The lowest energy per electron in the attractive Hubbard model on the dimerized chain

Spin-½ electrons move on an infinite one-dimensional lattice with sites A and B in each cell. Each cell's bonds, with the far end's cell offset in brackets, are of two types:
  α (strong): A–B, with t = 1
  β (weak): B–A(1), with t = 0.5
Each site has two bonds.

  H = −Σ_bonds t T_ij + Σ_sites U d_i,

with T_ij = Σ_σ (c†_iσ c_jσ + h.c.), n_i = n_i↑ + n_i↓ and d_i = n_i↑ n_i↓. Here U = −6. What is the least x = x_c for which H + xN ≥ 0 at every electron number N? Then −x_c is the infimum of the energy per electron.

Bounds are rounded outwards (lower ones down, upper ones up), and Lanczos's values of Δ up; a tiny safety margin can shift even round values. Percentages come from the printed bounds.

A lower bound on x_c. A pair of energy Δ shows that x_c ≥ −Δ/2. At wave number k the one-electron levels solve ε² − 1.25 − cos k = 0. Apply c†_A↑ c†_A↓ + c†_B↑ c†_B↓, summed over the cells R with phase exp(ikR) at k = 0, to the empty lattice. Lanczos's recursion from this state has the diagonal elements −6, 0, 0, 0, 0 and squared couplings 5, 1.6, 3.4, 20/17. Two vectors give Δ = −3 − √(9 + 5) ≤ −6.7416, and further ones −6.7657, −6.7677 and −6.7678.
A larger basis has every configuration, up to translation, that H reaches in a few steps from a pair within one site. With 50 of them, the lowest Δ is about −6.768 at k = 0, −6.760 at π/6, −6.736 at π/3, −6.701 at π/2, −6.660 at 2π/3, −6.626 at 5π/6 and −6.612 at π. At k = 0 the proved bounds are:
steps | configurations | x_c is at least
1 | 6 | 3.3708
2 | 10 | 3.3831
3 | 14 | 3.3838
4 | 18 | 3.3839
Going on to 50 configurations adds nothing at this precision.
One electron at k = 0 has energy at most −1.5000, so x_c ≥ 1.5, which is no better.

An upper bound. Spread the terms of one cell of H + xN over equivalent places in a cluster operator h, or in several (I, II, …). The whole is then a positive sum of symmetric copies of these, so if the empty state is lowest in each, it is an exact ground state. The table has the least x for which this was proved, with each type of term's total shared equally and with the shares optimized. In equal sharing, each of several clusters counts once for every symmetric copy that it has per cell. All sites are equivalent. Sites are named by position, so B1 is site B of cell 1.
row | sites | bonds | equal weights | optimized | excess over 3.3839 | seconds
(a) | A0 B0; B0 A1 | 1α; 1β | 4.001 | 3.622 | 7.0% | <0.1
(b) | A0 B0 A1 | 1α 1β | 3.676 | 3.429 | 1.3% | <0.1
(c) | A0 B0 A1 B1 | 2α 1β | 3.518 | 3.397 | 0.39% | <0.1
(d) | A0 B0 A1 B1 A2 | 2α 2β | 3.542 | 3.387 | 0.092% | 0.1
(e) | A0 B0 A1 B1 A2 B2 | 3α 2β | 3.451 | 3.386 | 0.062% | 0.3
(f) | A0 B0 A1 B1 A2 B2 A3 | 3α 3β | 3.494 | 3.385 | 0.033% | 1

Row (a), with sites numbered from 1 as listed, has bonds α 12 in I and β 12 in II. At x = 3.63, take
  h on I = −T_12 − 8(d_1 + d_2)/2 + 4.837(n_1 + n_2)/2.
  h on II = −0.5 T_12 − 4(d_1 + d_2)/2 + 2.423(n_1 + n_2)/2.
With 1, 2, … electrons the lowest levels are all positive: about 1.42, 0.009, 2.26, 1.67 on I; 0.71, 0.009, 1.13, 0.85 on II. So x_c ≤ 3.63. The table's 3.622 has a separate certificate, not shown, with less rounded coefficients.

Row (b) has bonds α 12, β 23. At x = 3.43, take
  h = −T_12 − 0.5 T_23 − 2.583 d_1 − 9.543 d_2 + 0.126 d_3 + 1.604 n_1 + 5.201 n_2 + 0.055 n_3.
The levels are all positive: about 0.0004, 0.001, 0.11, 0.26, 1.47, 1.72. So x_c ≤ 3.43. The table's 3.429 has a separate certificate.

Row (c) has bonds α 12 34, β 23. At x = 3.4, take
  h = −(T_12 + T_34)/2 − 0.5 T_23 − 0.488(d_1 + d_4)/2 − 11.512(d_2 + d_3)/2 + 0.556(n_1 + n_4)/2 + 6.244(n_2 + n_3)/2.
The levels are all positive: about 0.18, 0.003, 0.18, 0.09, 0.59, 0.73, 1.46, 1.60. So x_c ≤ 3.4. The table's 3.397 has a separate certificate.

Row (f) is best, and equal weights reach only 3.451. Result: 3.3839 ≤ x_c ≤ 3.385. So no larger complex can lie more than 0.0011 per electron below the best of the trial states. The upper bound comes from row (f), by a separate certificate that is not shown.